Thermal correlation of the spin-½ XYZ model on the square lattice with two types of bond at T = 16

The infinite square lattice has a site at each integer (x,y). Sites that differ by (1,0) share a bond of type 1, and those that differ by (0,1) share a bond of type 2. Each site has Pauli matrices X, Y, Z, and H is the sum of XᵢXⱼ − 2 YᵢYⱼ + 3 ZᵢZⱼ over bonds of type 1 and (1/2) XᵢXⱼ − YᵢYⱼ + (3/2) ZᵢZⱼ over bonds of type 2. Bound ⟨Z₁Z₂⟩, where spin 1 is on the site at (0,0) and spin 2 is on the site at (1,0), in any equilibrium state at temperature T = 16 that has all of H's symmetries.

Bounds are rounded outwards (lower ones down, upper ones up), unless marked "about". Gaps come from the printed numbers.

In equilibrium no local operator a can lower the free energy, which gives the energy–entropy balance ⟨a†[H,a]⟩/T ≥ ⟨a†a⟩ ln(⟨a†a⟩/⟨aa†⟩). The right side is convex, and so at least its tangent (1 + t)⟨a†a⟩ − c⟨aa†⟩ whenever c ≥ eᵗ.

Number the nearby sites 3 = (−1,0), 4 = (0,1), 5 = (0,−1), 6 = (2,0), 7 = (1,1), 8 = (1,−1). Then [H, X₁] = 4iZ₁Y₂ + 4iZ₁Y₃ + 6iY₁Z₂ + 6iY₁Z₃ + 2iZ₁Y₄ + 2iZ₁Y₅ + 3iY₁Z₄ + 3iY₁Z₅ and [H, Z₁] = −2iY₁X₂ − 2iY₁X₃ − 4iX₁Y₂ − 4iX₁Y₃ − iY₁X₄ − iY₁X₅ − 2iX₁Y₄ − 2iX₁Y₅, and so on. Symmetry, with complex conjugation, reduces the averages needed below to m₁ = ⟨Z₁Z₂⟩, m₂ = ⟨X₁X₂⟩, m₃ = ⟨Y₁Y₂⟩, m₄ = ⟨Y₁Y₄⟩, m₅ = ⟨Z₁Z₄⟩, m₆ = ⟨Y₂Y₃⟩, m₇ = ⟨Y₂Y₄⟩, m₈ = ⟨Z₂Z₃⟩, m₉ = ⟨Z₂Z₄⟩, m₁₀ = ⟨X₁X₄⟩, m₁₁ = ⟨X₂X₃⟩ and m₁₂ = ⟨X₂X₄⟩. Each inequality is scaled to whole numbers.

For a lower bound:
a = X₂ − X₁ − iY₁Z₂ + iZ₁Y₂ has ⟨a†a⟩ = 4 − 4m₁ − 4m₂ − 4m₃, ⟨aa†⟩ = 4 + 4m₁ − 4m₂ + 4m₃ and ⟨a†[H,a]⟩ = 8 − 32m₁ − 16m₂ + 8m₃ + 16m₄ − 24m₅ − 16m₆ − 16m₇ + 24m₈ + 24m₉ − 8m₁₀ + 8m₁₁ + 8m₁₂, and with t = 1, c = 11/4 gives 7 + 34m₁ − 8m₂ + 39m₃ + 2m₄ − 3m₅ − 2m₆ − 2m₇ + 3m₈ + 3m₉ − m₁₀ + m₁₁ + m₁₂ ≥ 0.
a = X₂ + X₁ + iY₁Z₂ + iZ₁Y₂ has ⟨a†a⟩ = 4 − 4m₁ + 4m₂ + 4m₃, ⟨aa†⟩ = 4 + 4m₁ + 4m₂ − 4m₃ and ⟨a†[H,a]⟩ = 40 − 64m₁ + 32m₂ + 56m₃ + 16m₄ − 24m₅ + 16m₆ + 16m₇ + 24m₈ + 24m₉ − 8m₁₀ − 8m₁₁ − 8m₁₂, and with t = 3/2, c = 9/2 gives 21 + 48m₁ + 20m₂ − 49m₃ + 2m₄ − 3m₅ + 2m₆ + 2m₇ + 3m₈ + 3m₉ − m₁₀ − m₁₁ − m₁₂ ≥ 0.
a = −iY₂ − X₁Z₂ − iY₁ − Z₁X₂ has ⟨a†a⟩ = 4 − 4m₁ + 4m₂ + 4m₃, ⟨aa†⟩ = 4 + 4m₁ − 4m₂ + 4m₃ and ⟨a†[H,a]⟩ = 16 − 40m₁ + 8m₂ + 32m₃ + 16m₄ − 24m₅ + 16m₆ + 16m₇ + 24m₈ + 24m₉ − 8m₁₀ − 8m₁₁ − 8m₁₂, and with t = 3/2, c = 9/2 gives 18 + 51m₁ − 55m₂ + 20m₃ + 2m₄ − 3m₅ + 2m₆ + 2m₇ + 3m₈ + 3m₉ − m₁₀ − m₁₁ − m₁₂ ≥ 0.
The positive operator (1 − Z₂Z₄)(1 + Z₁Z₄) gives 1 − m₁ + m₅ − m₉ ≥ 0.
The positive operator (1 + X₁X₄)(1 − Y₁Y₄) gives 1 − m₄ + m₅ + m₁₀ ≥ 0.
Added with weights 13, 11, 2, 51, 26, these make 435 + 1021m₁ + 6m₂ + 8m₃ + 26m₄ − m₅ + 78m₈ + 27m₉ ≥ 0. As no m exceeds 1 in size, m₁ ≥ −581/1021, about −0.569.

For an upper bound:
a = −iY₂ − X₁Z₂ + iY₁ + Z₁X₂ has ⟨a†a⟩ = 4 + 4m₁ + 4m₂ − 4m₃, ⟨aa†⟩ = 4 − 4m₁ − 4m₂ − 4m₃ and ⟨a†[H,a]⟩ = −32 − 56m₁ − 40m₂ + 48m₃ + 16m₄ − 24m₅ − 16m₆ − 16m₇ − 24m₈ − 24m₉ − 8m₁₀ − 8m₁₁ − 8m₁₂, and with t = 1/8, c = 17/15 gives −59 − 376m₁ − 346m₂ + 89m₃ + 30m₄ − 45m₅ − 30m₆ − 30m₇ − 45m₈ − 45m₉ − 15m₁₀ − 15m₁₁ − 15m₁₂ ≥ 0.
a = X₂ − X₁ + iY₁Z₂ − iZ₁Y₂ has ⟨a†a⟩ = 4 + 4m₁ − 4m₂ + 4m₃, ⟨aa†⟩ = 4 − 4m₁ − 4m₂ − 4m₃ and ⟨a†[H,a]⟩ = −8 − 32m₁ + 8m₃ + 16m₄ − 24m₅ + 16m₆ + 16m₇ − 24m₈ − 24m₉ − 8m₁₀ + 8m₁₁ + 8m₁₂, and with t = 1/2, c = 5/3 gives 1 − 88m₁ − 4m₂ − 73m₃ + 6m₄ − 9m₅ + 6m₆ + 6m₇ − 9m₈ − 9m₉ − 3m₁₀ + 3m₁₁ + 3m₁₂ ≥ 0.
a = −iY₂ + X₁Z₂ − iY₁ + Z₁X₂ has ⟨a†a⟩ = 4 + 4m₁ − 4m₂ + 4m₃, ⟨aa†⟩ = 4 − 4m₁ + 4m₂ + 4m₃ and ⟨a†[H,a]⟩ = −16 − 40m₁ + 8m₂ + 16m₄ − 24m₅ + 16m₆ + 16m₇ − 24m₈ − 24m₉ − 8m₁₀ + 8m₁₁ + 8m₁₂, and with t = 1/2, c = 5/3 gives −2 − 91m₁ + 79m₂ + 4m₃ + 6m₄ − 9m₅ + 6m₆ + 6m₇ − 9m₈ − 9m₉ − 3m₁₀ + 3m₁₁ + 3m₁₂ ≥ 0.
The positive operator (1 + Z₂Z₄)(1 + Z₁Z₄) gives 1 + m₁ + m₅ + m₉ ≥ 0.
The positive operator (1 + Z₂Z₃)(1 − Z₁Z₃) gives 1 − 2m₁ + m₈ ≥ 0.
Added with weights 2, 3, 9, 191, 191, these make 249 − 2026m₁ + 7m₂ − 5m₃ + 132m₄ − 7m₅ + 12m₆ + 12m₇ − 7m₈ − 7m₉ − 66m₁₀ + 6m₁₁ + 6m₁₂ ≥ 0. As no m exceeds 1 in size, m₁ ≤ 258/1013, about 0.255.

Imposing this for every a on k connected sites, at 12 equally spaced t up to ±0.6875, with stationarity and positive density matrices on k + 1 sites, is a semidefinite program. Gaps are relative to the size of a 14-site cluster's uncertified −0.18.
k | shapes of k sites | unknown averages | m₁ ≥ | m₁ ≤ | gap | time
1 | 1 | 6 | −1.000 | 0.932 | 1073% | 0.5 s
2 | 2 | 15 | −0.406 | −0.038 | 204% | 0.4 s
3 | 3 | 171 | −0.308 | −0.099 | 116% | 7 s

At k = 3, the range is [−1.000, 1.000] without the balance inequalities, [−0.900, −0.093] with only the negative t, [−0.309, −0.090] with only the positive t, and [−0.323, −0.098] with four t up to ±0.5625. Leaving out stationarity changes neither end by as much as 0.001. At other temperatures, with the t spaced to suit, it is [−0.052, −0.041] at T = 64, [−0.116, −0.071] at T = 32, [−0.739, −0.080] at T = 8 and [−0.976, 0.021] at T = 4.